Second-order bounds on the occupation of 11σ in sextet FeF

FeF has a bond of 1.79 Å, with z pointing from Fe to F. Ĥ is the Coulomb Hamiltonian of 5 electrons (30 more are frozen) in 17 orbitals: 9σ¹ 4π² 1δ¹ 10σ¹ of Hartree–Fock (ROHF) in def2-TZVP, and the 12 virtual combinations with the largest summed exchange integrals with them. Its rounded integrals define a finite-basis problem, not the continuum one. Energies are in Eh, with totals counted from E(ROHF) = −1361.960 Eh. The spin-averaged Fock levels are 9σ −0.187 (99% on Fe), 4π −0.186 (99% on Fe), 1δ −0.167 (100% on Fe), 10σ −0.112 (94% on Fe), 11σ 2.019, 5π 2.753, 12σ 2.789, 2δ 2.889/4.437, 1φ 4.303, 6π 4.444, 13σ 4.455 and 3δ 4.457. Percentages are uncertified weights of orbitals on atoms and, below, of vectors in excitations i → a of the ROHF determinant (only the largest are listed).

ψ is the lowest of 1582 ⁶A₁ states (in C₂v), and A is the occupation of 11σ, the number of electrons in that orbital. Operators are projected on these states. Enclose ⟨A⟩ in ψ with a width quadratic in the error of the trial states φ: configuration interaction truncated by excitation rank. A sharp floor under the second level may be used. Bounds are rounded outwards. Widths are taken from the printed bounds; other table entries, intermediate steps and diagnostics use unrounded values.

As exceptions, shares of the width and ratios quoted in the text come from the printed numbers. The bound s on the sine of φ's angle to ψ is rounded up.

The one-electron matrix of A has the rounded eigenvalues 0 (×16), 1. Filling the unrounded ones from either end with 5 up spins and 0 down spins gives A₋ = 0 ≤ A ≤ A₊ = 1. The second ⁶A₁ level (98% 10σ → 11σ), rounded down, is β = 1.809. A verified Cholesky factorization of Ĥ − β plus a rank-one term proves that only ψ lies below it (this step needs the whole matrix, and is not timed below). Let E and a be the means in φ, r = (Ĥ − E)φ, σ = ‖r‖ and f = (A − a)φ. By Temple and Eckart, the sine of φ's angle to ψ is at most s = σ/√(σ² + (β − E)²).

For x ⊥ φ, subtracting [Ĥ, |x⟩⟨φ| − |φ⟩⟨x|] from A leaves ⟨A⟩ unchanged since ψ is an eigenstate (the hypervirial theorem). In φ, the mean becomes a′ = a − 2⟨r, x⟩ and the spread ρ = ‖f − Kx‖, where K is Ĥ − E projected off φ. Splitting ψ along and across φ then puts ⟨A⟩ between a′ ∓ 2sρ + s²(A∓ − a′ ∓ 2σ‖x‖), and solving Kx ≈ f removes the term linear in s.

CISDT has E = −0.0365 and σ = 0.03101, so s = 0.03101/√(0.03101² + 1.8455²) ≈ 0.0169. It has a = 0.000360, ‖f‖ = 0.01898 and ⟨r, f⟩ = 0. On f, K has mean 5.1520 and root mean square 5.2695, so the best multiple is x = (5.1520/5.2695²) f = 0.186 f, with ρ = 0.01898×√(1 − (5.1520/5.2695)²) ≈ 0.00399. With x minimizing ρ among m vectors f, Kf, …:
m | ms | ρ | ‖x‖ | a′ | 2sρ | lower | upper
0 | – | 0.0190 | 0 | 0.000360 | 0.000638 | A₋ | 0.0013
1 | 9 | 0.00399 | 0.00352 | 0.000360 | 0.000134 | 0.00022 | 0.00078
2 | 15 | 0.00237 | 0.00378 | 0.000366 | 7.95×10⁻⁵ | 0.00028 | 0.00073
4 | 28 | 0.000790 | 0.00415 | 0.000364 | 2.65×10⁻⁵ | 0.00033 | 0.00068
8 | 46 | 1.16×10⁻⁵ | 0.00425 | 0.000364 | 3.91×10⁻⁷ | 0.00036 | 0.00065

At m = 8 the bounds are 0.000364 − 3.91×10⁻⁷ − 0.000282×(0.0004 + 0.00026) and 0.000364 + 3.91×10⁻⁷ + 0.000282×(1.000 + 0.00026). The two terms in ρ are then 0.27% of the width. The last x is 23% 10σ → 11σ, 22% 9σ 4π → 11σ 5π and 16% 4π 10σ → 11σ 5π, and its largest contributions to a′ − a are 1.4×10⁻⁶ (9σ 4π 1δ 10σ → 11σ 5π 12σ 2δ), 8.4×10⁻⁷ (9σ 4π² 10σ → 11σ 5π² 12σ) and 5.3×10⁻⁷ (9σ 4π² 1δ → 11σ 5π² 2δ).

Diagonalization gives 0.0003663, from which these errors are counted. Each row uses the first m within 15% of its best width, and the last column divides its width by 0.000366, the distance from ROHF's 0 to the uncertified true 0.000366 (A₋ or A₊ marks a bound no better than that):
φ | dimension | σ | s | error of a | of the last a′ | width at m = 0 | m used | lower | upper | relative width
ROHF | 1 | 0.509 | 0.272 | −0.00037 | −0.00037 | 0.074 | 0 | A₋ | 0.074 | 200
CIS | 17 | 0.509 | 0.272 | −0.00037 | −0.00037 | 0.074 | 0 | A₋ | 0.074 | 200
CISD | 189 | 0.0347 | 0.0188 | −7.2×10⁻⁶ | −2.1×10⁻⁶ | 0.0015 | 8 | 0.00036 | 0.00072 | 0.98
CISDT | 749 | 0.0310 | 0.0169 | −6.0×10⁻⁶ | −1.8×10⁻⁶ | 0.0013 | 8 | 0.00036 | 0.00065 | 0.79
CISDTQ | 1374 | 0.000311 | 0.000169 | <10⁻⁸ | <10⁻⁸ | 1.4×10⁻⁵ | 16 | 0.0003663 | 0.0003664 | 0.00027

For ROHF and CIS the commutator gains less than 15%. From CIS to CISDTQ, s falls 1600-fold, the plain width 5300-fold and the corrected one 740000-fold. The largest changes of occupation from ROHF are 9σ −0.003, 4π −0.005, 1δ −0.002, 5π +0.004 and 2δ +0.002 (uncertified).

Changing Fe–F from 1.79 Å, with new orbitals, CISDTQ gives:
Fe–F | ROHF | range | s | m | ρ | a′ | lower | upper
1.60 Å | 0 | [0, 1] | 0.00019 | 16 | 6.2×10⁻⁸ | 0.0003649 | 0.0003649 | 0.0003650
2.00 Å | 0 | [0, 1] | 0.00017 | 16 | 5.4×10⁻⁸ | 0.0003552 | 0.0003551 | 0.0003553
2.10 Å | 0 | [0, 1] | 0.00017 | 16 | 1.2×10⁻⁷ | 0.0003493 | 0.0003493 | 0.0003494

So ⟨A⟩ is higher at 1.79 Å than at any other value shown.